Density-matrix conditions for a C₁₀H₁₀ non-Kekulé diradical with one square in the Hubbard model

The molecule is C₁₀H₁₀, with the SMILES [CH2]C(=C)C([CH2])=CC1=CC=C1. Its 10 carbons, numbered in that order, have one π orbital each, and the 10 bonds are 1–2–3, 4–5, 6–7–8–9–10, 2–4, 4–6 and 7–10. The Hamiltonian is H = −t Σ hᵢⱼ + U Σ nᵢ↑nᵢ↓, where hᵢⱼ = Σσ (c†ᵢσ cⱼσ + h.c.) hops along a bond. Here t = 1 and U = 3, so energies are in units of t.

We bound E₀, the lowest energy of this finite lattice model with 10 π electrons and any spin, by minimizing ⟨H⟩ under conditions that every two-electron density matrix obeys. The dual solutions are verified in interval arithmetic.

Bounds are rounded outwards (lower ones down, upper ones up, after a tiny safety margin that can shift even round values). Gaps, gains and their percentages come from the printed numbers.

The Hückel levels are ±2.245, ±1.910, ±1.056, ±0.441 and 0 (twice), so 10 free electrons leave an open shell, with two in the two orbitals at 0. The best determinant found, which breaks spin symmetry with |n↑ − n↓| up to 0.82, gives E₀ ≤ −5.575 and a Lanczos vector of spin 0 over 63,504 determinants gives E₀ ≤ −6.296, a correlation energy of 0.721.

Averaged over spin rotations and the four permutations of the atoms that preserve H, the one- and two-electron density matrices have 1331 distinct entries, which fix ⟨H⟩ and are tied by ⟨Σnᵢ⟩ = 10 and ⟨c†c(Σnᵢ − 10)⟩ = 0. Condition D asks for ⟨A†A⟩ ≥ 0 for every combination A of products cc, which gives blocks of 55 singlet and 45 triplet pairs. Alone, it lets all 45 electron pairs take the ground state of two electrons with the one-body terms divided by 9. That energy is at least −0.4646 for a singlet and −0.4617 for a triplet, so E₀ ≥ 45×(−0.4646) = −20.9070. This puts 7.29 electrons in one orbital.

Q does the same for c†c†, and G for c†c less a constant, with 100 charge and 100 spin operators. T1 and T2 ask for ⟨A†A + AA†⟩ ≥ 0 with A made of ccc or of c†cc, in which three-electron terms cancel; T2 has 1000 spin-½ and 450 spin-3/2 operators. Symmetry splits the blocks further.

conditions | largest block | seconds | E₀ ≥ | gap/correlation energy
DQ | 38 | 1.9 | −8.210 | 265%
DG | 66 | 5.1 | −6.640 | 48%
DQG | 66 | 5.7 | −6.585 | 40%
DQG + T1 | 184 | 19 | −6.422 | 17%
DQG + T2 terms within a bond | 66 | 5.4 | −6.585 | 40%
DQG + T2 terms on any two atoms | 182 | 8.8 | −6.479 | 25%
DQG + T1 + T2 | 560 | 260 | −6.368 | 10%

The optima found violate the missing conditions by these lowest eigenvalues, for A with a unit vector of coefficients over distinct products of spin orbitals.

optimum | Q (singlet, triplet) | G (charge, spin) | T1 (spin ½, 3/2) | T2 (spin ½, 3/2)
D | −3.9, −3.9 | −17, −29 | −4.0, −4.0 | −29, −29
DQ | imposed | −0.63, −0.52 | −0.17, −0.090 | −0.65, −0.56
DG | −0.066, −0.0074 | imposed | −0.078, −0.035 | −0.093, −0.048
DQG | imposed | imposed | −0.033, −0.035 | −0.045, −0.045
DQG + T1 | imposed | imposed | imposed | −0.019, −0.019

A most violated T2 operator at the DQG optimum has 0%, 85% and 15% of its weight on one, two and three atoms. Of the 0.217 that T1 and T2 gain together, T1 alone brings 75% and T2 within bonds 0%. Taking one block out of DQG lowers its unrounded bound by 0.285 for G's spin block, 0.118 for G's charge block, 0.052 for D's singlets and 0.052 for Q's singlets, and by under 0.001 for D's triplets or Q's triplets. Some of the uncertified optimal moments compare with the symmetry-averaged trial state's as follows.

moment | DQ | DQG | all five | trial state
⟨n₁↑n₁↓⟩ | 0.045 | 0.072 | 0.076 | 0.077
⟨n₂↑n₂↓⟩ | 0.075 | 0.137 | 0.148 | 0.149
⟨n₄↑n₄↓⟩ | 0.071 | 0.134 | 0.145 | 0.148
⟨n₅↑n₅↓⟩ | 0.059 | 0.085 | 0.090 | 0.095
⟨n₆↑n₆↓⟩ | 0.066 | 0.114 | 0.123 | 0.127
⟨h₁₂⟩ | 1.188 | 1.098 | 1.098 | 1.107
⟨h₂₄⟩ | 0.574 | 0.716 | 0.706 | 0.673
⟨h₄₅⟩ | 1.471 | 1.250 | 1.270 | 1.316
⟨h₄₆⟩ | 0.777 | 0.881 | 0.861 | 0.828
⟨h₆₇⟩ | 1.361 | 1.190 | 1.207 | 1.244
⟨S₁·S₂⟩ | −0.740 | −0.331 | −0.313 | −0.313
⟨S₂·S₄⟩ | −0.161 | −0.133 | −0.119 | −0.100
⟨S₄·S₅⟩ | −0.990 | −0.404 | −0.394 | −0.409
⟨S₄·S₆⟩ | −0.304 | −0.192 | −0.182 | −0.161
natural occupation 4 | 1.819 | 1.609 | 1.591 | 1.623
natural occupation 5 | 1.000 | 1.000 | 1.000 | 1.000
natural occupation 6 | 1.000 | 1.000 | 0.999 | 1.000
natural occupation 7 | 0.181 | 0.391 | 0.409 | 0.377

As U varies, the first three rungs give these lower bounds.

U | best determinant | trial spin | E₀ ≤ | DQ | DG | DQG | last gap/correlation energy
−4 | −24.502 | 0 | −25.309 | −180.001 | −25.793 | −25.685 | 47%
1 | −9.084 | 0 | −9.252 | −9.804 | −9.323 | −9.308 | 33%
2 | −7.077 | 0 | −7.591 | −8.888 | −7.801 | −7.762 | 33%
4 | −4.502 | 0 | −5.309 | −7.670 | −5.745 | −5.685 | 47%
8 | −2.434 | 0 | −3.133 | −6.211 | −3.646 | −3.606 | 68%
16 | −1.241 | 0 | −1.662 | −4.644 | −2.059 | −2.045 | 91%